Do 4dπ and 5gσ cross in ClC²²⁺?

An electron in ℝ³ has H = −½Δ − 17/r_A − 6/r_B in atomic units, with A and B fixed R apart. In ξ = (r_A+r_B)/R and η = (r_B−r_A)/R, the level 4dπ has axial angular momentum m = 1, one node in ξ and one node in η, and 5gσ has m = 0, no node in ξ and 4 nodes in η (the names are those of the united atom). Are their energies E(R) ever equal?

Bounds are rounded outwards (lower ones down, upper ones up). The column "apart by at least" and the percentage come from the printed bounds.

4dπ starts from charge 23's 4d as −529/32 − 8.029R². 3pπ and 4dπ never cross, so at large R they end at −289/18 (n = 3 on A) and −289/32 (n = 4 on A), 4dπ with parabolic numbers n₁ = 1, n₂ = 1. There it is about −289/32 − 6/R.
5gσ starts from charge 23's 5g as −529/50 − 1.246R². 1sσ, 2pσ, 3dσ, 4fσ and 5gσ never cross, so at large R they end at −289/2 (n = 1 on A), −289/8 (n = 2 on A), −18 (n = 1 on B), −289/18 (n = 3 on A) and −289/32 (n = 4 on A), 5gσ with parabolic numbers n₁ = 0, n₂ = 3. There it is about −289/32 − 6/R − 108/(17R²).
These series put 4dπ lower at small R and 5gσ lower at large R.

With E = −2p²/R², 2r_Ar_B(H−E) is the sum of X = −∂(ξ²−1)∂ + m²/(ξ²−1) + p²(ξ²−1) − 23Rξ on ξ > 1 and Y = −∂(1−η²)∂ + m²/(1−η²) + p²(1−η²) − 11Rη on |η| < 1. 4dπ pairs X's second eigenvalue α with Y's second β, and 5gσ the lowest with the fifth. As α + β grows with p and vanishes at the level, a level is above a trial energy exactly when its α + β > 0 there. On Laguerre and Legendre series, X and Y are diagonal plus a sum of squares. Dropping the squares beyond a cut gives exact floors under α and β, and zeroing the coefficients beyond it gives ceilings.
At R = 1 and p = 2.6, 4dπ has α ≤ −11.6 and β ≤ 10.8, so α + β ≤ −0.8; 5gσ has α ≥ −23.2 and β ≥ 24.1, so α + β ≥ 0.9. So 4dπ < −2(2.6/1)² < 5gσ.
At R = 1.5 and p = 4, 4dπ has α ≥ −12 and β ≥ 15, so α + β ≥ 3; 5gσ has α ≤ −30.7 and β ≤ 29.8, so α + β ≤ −0.9. So 5gσ < −2(4/1.5)² < 4dπ.
Hence they cross between 1 and 1.5. At 1.5, cuts at N Laguerre and L Legendre terms give:
N | L | 5gσ | 4dπ | apart by at least | time
3 | 6 | [−24.4, −13.5] | [−13.1, −12.6] | 0.4 | 10 ms
3 | 8 | [−15.73, −14.98] | [−12.70, −12.65] | 2.28 | 10 ms
3 | 10 | [−15.10, −15.07] | [−12.69, −12.65] | 2.38 | 10 ms

Bisecting [1, 1.5], with cuts that enclose each level to 1/30 of their difference before rounding:
R | 4dπ | 5gσ | lower | N, L (each the larger of the two levels')
1.2 | [−13.41, −13.39] | [−13.84, −13.83] | 5gσ | 4, 10
1.1 | [−13.71, −13.70] | [−13.24, −13.22] | 4dπ | 4, 9
1.15 | [−13.549, −13.547] | [−13.536, −13.535] | 4dπ | 4, 11
1.18 | [−13.46, −13.45] | [−13.72, −13.71] | 5gσ | 4, 10
1.16 | [−13.519, −13.517] | [−13.598, −13.596] | 5gσ | 4, 10
1.155 | [−13.534, −13.532] | [−13.568, −13.566] | 5gσ | 4, 10
1.152 | [−13.5420, −13.5419] | [−13.5479, −13.5478] | 5gσ | 4, 11
A crossing lies in [1.15, 1.152], a range of 0.17%. The product RE falls as R grows, by the virial theorem, so the energy there is between 1.152×(−13.542)/1.15 ≥ −13.566 and 1.15×(−13.548)/1.152 ≤ −13.524, using long cuts for 4dπ's floor at 1.152 and its ceiling at 1.15.

There, uncertified, 4dπ has kinetic energy 10.0, ⟨ξ⟩ = 1.73 and ⟨η⟩ = 0.24 in its eigenfunctions of X and Y, and 5gσ has 20.6, 1.39 and −0.14, so the slopes differ by 10.6/1.15 ≈ 9.2.

Since RE falls, on a stretch [x, y] the difference 4dπ − 5gσ is at least (y × 4dπ's floor at y − x × 5gσ's ceiling at x)/y:
on [2.46, 3], (2.46×13.7 − 3×11)/3 ≥ 0.234;
on [2.06, 2.46], (2.06×14.7 − 2.46×11.4)/2.46 ≥ 0.909;
on [1.77, 2.06], (1.77×15.2 − 2.06×11.8)/2.06 ≥ 1.26;
on [1.5, 1.77], (1.5×15 − 1.77×12.2)/1.77 ≥ 0.511.
That excludes a crossing from 1.5 to 3.